Weighted cluster bounds for the Hubbard model on the square lattice with diagonal bonds at n = 3/5

Spin-½ electrons move on an infinite two-dimensional lattice. The bond vectors, in the lattice basis, are of two types:
  α (sides): (1,0), (0,1), with t = 1
  β (diagonals): (1,1), (1,−1), with t = −0.3
Each site has eight bonds.

  H = −Σ_bonds t T_ij + Σ_sites U d_i,

with T_ij = Σ_σ (c†_iσ c_jσ + h.c.), n_i = n_i↑ + n_i↓ and d_i = n_i↑ n_i↓. Here U = 10. There are n = 3/5 electrons per site, and e is the ground-state energy per site. How well do clusters of 2 to 8 sites, and stars, bound e from below?

Bounds are rounded outwards (lower ones down, upper ones up), and levels are rounded down unless marked “about”. Unless stated otherwise, gaps and percentages come from the printed numbers.

Single bonds. Sharing each site's terms equally among its bonds writes H − μ Σ n_i, with μ = −2.4, as a sum of two-site operators h.
  α, 2 per cell: h = −T_12 + 1.25(d_1 + d_2) + 0.3(n_1 + n_2). Its covalent and even ionic singlets form [[0.6, −2], [−2, 1.85]]. With N = 0 to 4 electrons the lowest levels are 0, −0.7, 1.225 − 0.125√281 ≥ −0.8704, 1.15 and 3.7.
  β, 2 per cell: h = 0.3 T_12 + 1.25(d_1 + d_2) + 0.3(n_1 + n_2). Its covalent and even ionic singlets form [[0.6, 0.6], [0.6, 1.85]]. The levels are 0, 0, 1.225 − 0.025√1201 ≥ 0.3586, 1.85 and 3.7.
A cell has ⟨Σ n_i⟩ = 0.6, so e ≥ 2 × (−0.8704) + 2 × (0) − 2.4 × 0.6 = −3.1808.

Stars. Give each site its own terms, with μ = 0.5, and half of each of its bonds. Its neighbours then enter through a single orbital 2, with hopping ½√(Σt²).
  Σt² = 4 × 1² + 4 × 0.3², so h = −√1.09 T_12 + 10 d_1 − 0.5 n_1, with lowest levels 0, −0.25 − 0.05√461 ≥ −1.3236, −1.8678, −0.6134 and 9 for N = 0 to 4.
So e ≥ −1.8678 + 0.5 × 0.6 = −1.5678.

Upper bounds come from trial states. Uncorrelated sites, filled at random so as to minimize just the on-site terms, have energy 0. A Hartree–Fock state (local spins up to 0.30, a net spin of 0.30 per site) gives e ≤ −0.8671. Separate strips holding 3/4 of the bonds, in matrix-product states of bond dimension 50, give e ≤ −0.8022. A gap is the distance from a lower bound to −0.8671, relative to the energy 0.8671 gained over the uncorrelated sites.

Anderson's clusters. Averaging a ground state over the lattice's symmetries keeps its energy and gives equivalent terms equal means. So if a cluster operator h has the same total coefficient, for each type of term, as one cell of H − μ Σ n_i, then e − 0.6μ = ⟨h⟩, which is at least the lowest level λ of h over all sectors of particle number and Sᶻ. Each bound has its own best μ, and a cluster's means refer to a mixture of the lowest states of h with the right density. The table gives the lower bound on e when each total is shared equally, and when the shares are optimized. Sites are named by position, so 10 is the site at (1,0).
row | sites | shape | bonds | largest sector | equal weights | optimized | gap | seconds
(a) | 00 01 10 | triangle | 2α 1β | 9 | −1.6257 | −1.6257 | 87% | <0.1
(b) | 00 01 10 11 | complete graph | 4α 2β | 36 | −1.2438 | −1.2438 | 43% | <0.1
(c) | 00 01 02 10 11 | five triangles | 5α 3β | 100 | −1.3310 | −1.1871 | 37% | 0.3
(d) | 00 01 02 10 11 12 | eight triangles | 7α 4β | 400 | −1.1596 | −1.1252 | 30% | 0.3
(e) | 01 02 10 11 12 20 21 | ten triangles | 8α 6β | 1225 | −1.2433 | −1.1125 | 28% | 1
(f) | 00 01 02 10 11 12 21 | ten triangles | 8α 6β | 1225 | −1.2012 | −1.1054 | 27% | 2
(g) | 00 01 02 10 11 12 20 21 | 13 triangles | 10α 7β | 4900 | −1.1504 | −1.0730 | 24% | 13
With equal weights (c), (e) and (f) each lose to some smaller cluster. Optimized, (d) with 6 sites beats every equal-weight row.

Number the sites as listed, from 1. Row (c) has bonds α 12 14 23 25 45, β 15 24 35. Its optimized weights, at μ = −0.61, round to
  h = −0.53 T_12 − 0.36 T_14 − 0.22 T_23 − 0.53 T_25 − 0.36 T_45 + 0.32 T_15 + 0.28 T_24 + 1.12 d_1 + 4.87 d_2 + 1.37 d_3 + 1.54 d_4 + 1.1 d_5 + 0.19 n_1 + 0.08 n_2 − 0.02 n_3 + 0.17 n_4 + 0.19 n_5.
With 0, 1, 2, … electrons the lowest levels are about 0.00, −0.55, −0.800, −0.822, −0.815, −0.37, 0.48, 1.83, 3.37, 6.05, 11.22. The proved minimum gives e ≥ −0.8219 − 0.61 × 0.6 = −1.1879. A separate certificate, not shown, has less rounded coefficients, and its own minimum over all particle numbers gives −1.1871.

Row (d) has bonds α 12 14 23 25 36 45 56, β 15 24 26 35. Its optimized weights, at μ = −0.64, round to
  h = −1.15(T_12 + T_23 + T_45 + T_56)/4 − 0.35(T_14 + T_36)/2 − 0.5 T_25 + 0.6(T_15 + T_24 + T_26 + T_35)/4 + 4.31(d_1 + d_3 + d_4 + d_6)/4 + 5.69(d_2 + d_5)/2 + 0.38(n_1 + n_3 + n_4 + n_6)/4 + 0.26(n_2 + n_5)/2.
The levels are about 0.00, −0.47, −0.701, −0.742, −0.741, −0.56, −0.17, 0.84, 1.96, 3.27, 4.63, 7.64, 11.28. The proved minimum gives e ≥ −0.7420 − 0.64 × 0.6 = −1.1260. A separate certificate with less rounded coefficients gives −1.1252.

Row (f) has bonds α 12 14 23 25 36 45 56 57, β 15 24 26 35 47 67. In its certificate, at μ = −0.42, h is the sum over rows of the coefficient times the average of the operators.
operators | equal share | mean at equal shares (uncertified) | optimized coefficient, rounded
T_ij on α bonds, total −2:
  T_12, T_23 | 1/4 | 0.65 | −0.41
  T_14, T_36 | 1/4 | 0.66 | −0.31
  T_25 | 1/8 | 0.25 | −0.49
  T_45, T_56 | 1/4 | 0.48 | −0.63
  T_57 | 1/8 | 0.68 | −0.16
T_ij on β bonds, total 0.6:
  T_15, T_35 | 1/3 | −0.07 | 0.28
  T_24, T_26 | 1/3 | −0.15 | 0.27
  T_47, T_67 | 1/3 | −0.33 | 0.05
d_i, total 10:
  d_1, d_3 | 2/7 | 0.004 | 1.37
  d_2 | 1/7 | 0.01 | 1.73
  d_4, d_6 | 2/7 | 0.002 | 1.94
  d_5 | 1/7 | 0.01 | 4.2
  d_7 | 1/7 | 0.0003 | 0.76
n_i, total 0.42:
  n_1, n_3 | 2/7 | 0.57 | 0.1
  n_2 | 1/7 | 0.63 | 0.13
  n_4, n_6 | 2/7 | 0.63 | 0.13
  n_5 | 1/7 | 0.64 | 0.08
  n_7 | 1/7 | 0.53 | −0.02
The levels are about 0.00, −0.51, −0.73, −0.80, −0.854, −0.853, −0.72, −0.41, 0.23, 1.00, 1.83, 2.90, 4.00, 6.37, 10.84. The proved minimum gives e ≥ −0.8538 − 0.42 × 0.6 = −1.1058. A separate certificate with less rounded coefficients gives −1.1054. Equal weights let ⟨T_57⟩ exceed ⟨T_25⟩ by 0.43, and the optimum brings both to about 0.56.

Reweighting (f) gains 0.0958, or 29% of its gap at equal weights. By the unrounded bounds of separate runs, reweighting only T_ij gives 60% of that gain, only d_i gives 5% and only n_i gives 4%. Reweighting all but T_ij gives 9%, all but d_i gives 77% and all but n_i gives 91%.

The gap 0.2383 of (f) splits among the terms of H by the difference of their uncertified means:
term | coefficient per site | mean in the bound | in the best trial state | part of the gap
T_ij on α bonds | −2 | 0.560 | 0.393 | 0.334
T_ij on β bonds | 0.6 | −0.042 | −0.136 | −0.056
d_i | 10 | 0.004 | 0.000 | −0.040

Result: −1.0730 ≤ e ≤ −0.8671, a gap of 24%. The lower bound comes from row (g), by a separate certificate that is not shown.